Anticommuting sets for the transverse-field Ising model on the complete bipartite graph of 3 + 3 sites

Each site has a spin ½ with Pauli matrices X, Y, Z, and a string is a product of these. Enclose the lowest eigenvalue E₀ of
  (a) H = 2Z₁Z₄ + Z₁Z₅ + Z₁Z₆ + Z₂Z₄ + 2Z₂Z₅ + 2Z₂Z₆ + 2Z₃Z₄ + Z₃Z₅ + Z₃Z₆ − X₁ − X₂ − X₃ − X₄ − X₅ − X₆
  (b) H = −3Z₁Z₄ − 3Z₁Z₅ − Z₁Z₆ − Z₂Z₄ − 3Z₂Z₅ − 3Z₂Z₆ − 3Z₃Z₄ − Z₃Z₅ − 3Z₃Z₆ − 3X₁ − 3X₂ − 3X₃ − 3X₄ − 3X₅ − 3X₆

Bounds are rounded outwards (lower ones down, upper ones up). Percentages come from the rounded numbers as printed.

(a) Giving each term its own lowest eigenvalue, E₀ ≥ −19. These terms anticommute:
  Z₁Z₄ with X₁, X₄
  Z₁Z₅ with X₁, X₅
  Z₁Z₆ with X₁, X₆
  Z₂Z₄ with X₂, X₄
  Z₂Z₅ with X₂, X₅
  Z₂Z₆ with X₂, X₆
  Z₃Z₄ with X₃, X₄
  Z₃Z₅ with X₃, X₅
  Z₃Z₆ with X₃, X₆
A sum Σ aP of mutually anticommuting strings squares to Σ a², so it is at least −√(Σ a²). Splitting the terms into such groups,
  −X₁ + 2Z₁Z₄ ≥ −√(1 + 4) = −√5
  −X₂ + Z₂Z₄ ≥ −√(1 + 1) = −√2
  −X₃ + Z₃Z₅ ≥ −√(1 + 1) = −√2
  −X₄ + 2Z₃Z₄ ≥ −√(1 + 4) = −√5
  −X₅ + 2Z₂Z₅ ≥ −√(1 + 4) = −√5
  −X₆ + 2Z₂Z₆ ≥ −√(1 + 4) = −√5
  Z₁Z₅ + Z₁Z₆ + Z₃Z₆ ≥ −3 (term by term)
and E₀ ≥ −3 − 2√2 − 4√5 ≥ −14.7727.

Putting a = ⟨P⟩ gives Σ⟨P⟩² ≤ 1 on any such set. These inequalities can be added with weights, even where the sets overlap. The weighted sets
  2 × {Z₁Z₄, X₄}
  1 × {Z₂Z₄, X₂}
  2 × {Z₃Z₄, X₃}
  1 × {Z₁Z₅, X₁}
  1 × {Z₂Z₅, X₂}
  1 × {Z₂Z₅, X₅}
  1 × {Z₃Z₅, X₅}
  1 × {Z₁Z₆, X₁}
  1 × {Z₂Z₆, X₂}
  1 × {Z₂Z₆, X₆}
  1 × {Z₃Z₆, X₆}
add up to 2⟨Z₁Z₄⟩² + ⟨Z₁Z₅⟩² + ⟨Z₁Z₆⟩² + ⟨Z₂Z₄⟩² + 2⟨Z₂Z₅⟩² + 2⟨Z₂Z₆⟩² + 2⟨Z₃Z₄⟩² + ⟨Z₃Z₅⟩² + ⟨Z₃Z₆⟩² + 2⟨X₁⟩² + 3⟨X₂⟩² + 2⟨X₃⟩² + 2⟨X₄⟩² + 2⟨X₅⟩² + 2⟨X₆⟩² ≤ 13. By Cauchy–Schwarz, with each squared coupling divided by its coefficient in that sum,
  ⟨H⟩² ≤ 13·(4/2 + 1 + 1 + 1 + 4/2 + 4/2 + 4/2 + 1 + 1 + 1/2 + 1/3 + 1/2 + 1/2 + 1/2 + 1/2) = 1235/6,
so E₀ ≥ −14.3469.

For an upper bound, take these blocks side by side (unnormalized, with Z = 1 on ↑):
  |↑↑⟩ + 7|↑↓⟩ + |↓↓⟩ on sites 1 and 4, with ⟨X₁⟩ = ⟨X₄⟩ = 14/51, ⟨Z₁⟩ = 49/51, ⟨Z₄⟩ = −49/51, ⟨Z₁Z₄⟩ = −47/51
  |↑↑⟩ + 7|↑↓⟩ + |↓↓⟩ on sites 2 and 5, with ⟨X₂⟩ = ⟨X₅⟩ = 14/51, ⟨Z₂⟩ = 49/51, ⟨Z₅⟩ = −49/51, ⟨Z₂Z₅⟩ = −47/51
  |↑↑⟩ + 7|↑↓⟩ + |↓↓⟩ on sites 3 and 6, with ⟨X₃⟩ = ⟨X₆⟩ = 14/51, ⟨Z₃⟩ = 49/51, ⟨Z₆⟩ = −49/51, ⟨Z₃Z₆⟩ = −47/51
A term's mean is the product of its parts' means in the blocks. This gives ⟨H⟩ = 2·(−47/51) + (49/51)·(−49/51) + (49/51)·(−49/51) + (49/51)·(−49/51) + 2·(−47/51) + 2·(49/51)·(−49/51) + 2·(49/51)·(−49/51) + (49/51)·(−49/51) − 47/51 − 14/51 − 14/51 − 14/51 − 14/51 − 14/51 − 14/51 ≤ −13.6397.

Hence −14.3469 ≤ E₀ ≤ −13.6397, a gap of 5.2% of the trial energy's depth below the spectrum's mean (at 0). Numerically (uncertified) E₀ ≈ −13.7087, so the lower bound has 90% of the slack. In the numerical ground state the sets have Σ⟨P⟩² ≈ 0.94, 0.96, 0.96, 0.94, 0.94, 0.96, 0.94, 0.94, 0.94, 0.96, 0.94. Equality in the bound would need, among other things, ⟨X₄⟩ ≈ 0.45, ⟨X₁⟩ ≈ 0.45 and ⟨X₃⟩ ≈ 0.45, where that state has 0.21, 0.26 and 0.26.

(b) Term by term, E₀ ≥ −39. Grouping the terms,
  −3X₁ − 3Z₁Z₄ ≥ −√(9 + 9) = −3√2
  −3X₂ − 3Z₂Z₅ ≥ −√(9 + 9) = −3√2
  −3X₃ − 3Z₃Z₆ ≥ −√(9 + 9) = −3√2
  −3X₄ − 3Z₃Z₄ ≥ −√(9 + 9) = −3√2
  −3X₅ − 3Z₁Z₅ ≥ −√(9 + 9) = −3√2
  −3X₆ − 3Z₂Z₆ ≥ −√(9 + 9) = −3√2
  −Z₂Z₄ − Z₃Z₅ − Z₁Z₆ ≥ −3 (term by term)
and E₀ ≥ −3 − 18√2 ≥ −28.4559.

The weighted sets
  6 × {Z₁Z₄, X₄}
  1 × {Z₂Z₄, X₂}
  1 × {Z₂Z₄, X₄}
  6 × {Z₃Z₄, X₃}
  5 × {Z₁Z₅, X₁}
  1 × {Z₁Z₅, X₅}
  1 × {Z₂Z₅, X₂}
  5 × {Z₂Z₅, X₅}
  1 × {Z₃Z₅, X₃}
  1 × {Z₃Z₅, X₅}
  2 × {Z₁Z₆, X₁}
  5 × {Z₂Z₆, X₂}
  1 × {Z₂Z₆, X₆}
  6 × {Z₃Z₆, X₆}
add up to 6⟨Z₁Z₄⟩² + 6⟨Z₁Z₅⟩² + 2⟨Z₁Z₆⟩² + 2⟨Z₂Z₄⟩² + 6⟨Z₂Z₅⟩² + 6⟨Z₂Z₆⟩² + 6⟨Z₃Z₄⟩² + 2⟨Z₃Z₅⟩² + 6⟨Z₃Z₆⟩² + 7⟨X₁⟩² + 7⟨X₂⟩² + 7⟨X₃⟩² + 7⟨X₄⟩² + 7⟨X₅⟩² + 7⟨X₆⟩² ≤ 42. By Cauchy–Schwarz,
  ⟨H⟩² ≤ 42·(9/6 + 9/6 + 1/2 + 1/2 + 9/6 + 9/6 + 9/6 + 1/2 + 9/6 + 9/7 + 9/7 + 9/7 + 9/7 + 9/7 + 9/7) = 765,
so E₀ ≥ −3√85 ≥ −27.6587.

For an upper bound, take these blocks side by side:
  |↑⟩ + 4|↓⟩ on site 1, with ⟨X₁⟩ = 8/17, ⟨Z₁⟩ = −15/17
  |↑⟩ + 4|↓⟩ on site 2, with ⟨X₂⟩ = 8/17, ⟨Z₂⟩ = −15/17
  |↑⟩ + 4|↓⟩ on site 3, with ⟨X₃⟩ = 8/17, ⟨Z₃⟩ = −15/17
  |↑⟩ + 4|↓⟩ on site 4, with ⟨X₄⟩ = 8/17, ⟨Z₄⟩ = −15/17
  |↑⟩ + 4|↓⟩ on site 5, with ⟨X₅⟩ = 8/17, ⟨Z₅⟩ = −15/17
  |↑⟩ + 4|↓⟩ on site 6, with ⟨X₆⟩ = 8/17, ⟨Z₆⟩ = −15/17
This gives ⟨H⟩ = −3·(−15/17)·(−15/17) − 3·(−15/17)·(−15/17) − (−15/17)·(−15/17) − (−15/17)·(−15/17) − 3·(−15/17)·(−15/17) − 3·(−15/17)·(−15/17) − 3·(−15/17)·(−15/17) − (−15/17)·(−15/17) − 3·(−15/17)·(−15/17) − 3·(8/17) − 3·(8/17) − 3·(8/17) − 3·(8/17) − 3·(8/17) − 3·(8/17) = −7173/289 ≤ −24.8200.

Hence −27.6587 ≤ E₀ ≤ −24.8200, a gap of 11% of the trial energy's depth below the spectrum's mean (at 0). Numerically E₀ ≈ −25.1616, so the lower bound has 88% of the slack. In the ground state the sets have Σ⟨P⟩² ≈ 0.85, 0.81, 0.81, 0.85, 0.85, 0.85, 0.85, 0.85, 0.81, 0.81, 0.81, 0.85, 0.85, 0.85. Equality in the bound would need, among other things, ⟨X₁⟩ ≈ 0.65, ⟨X₂⟩ ≈ 0.65 and ⟨X₃⟩ ≈ 0.65, where that state has 0.50, 0.50 and 0.50.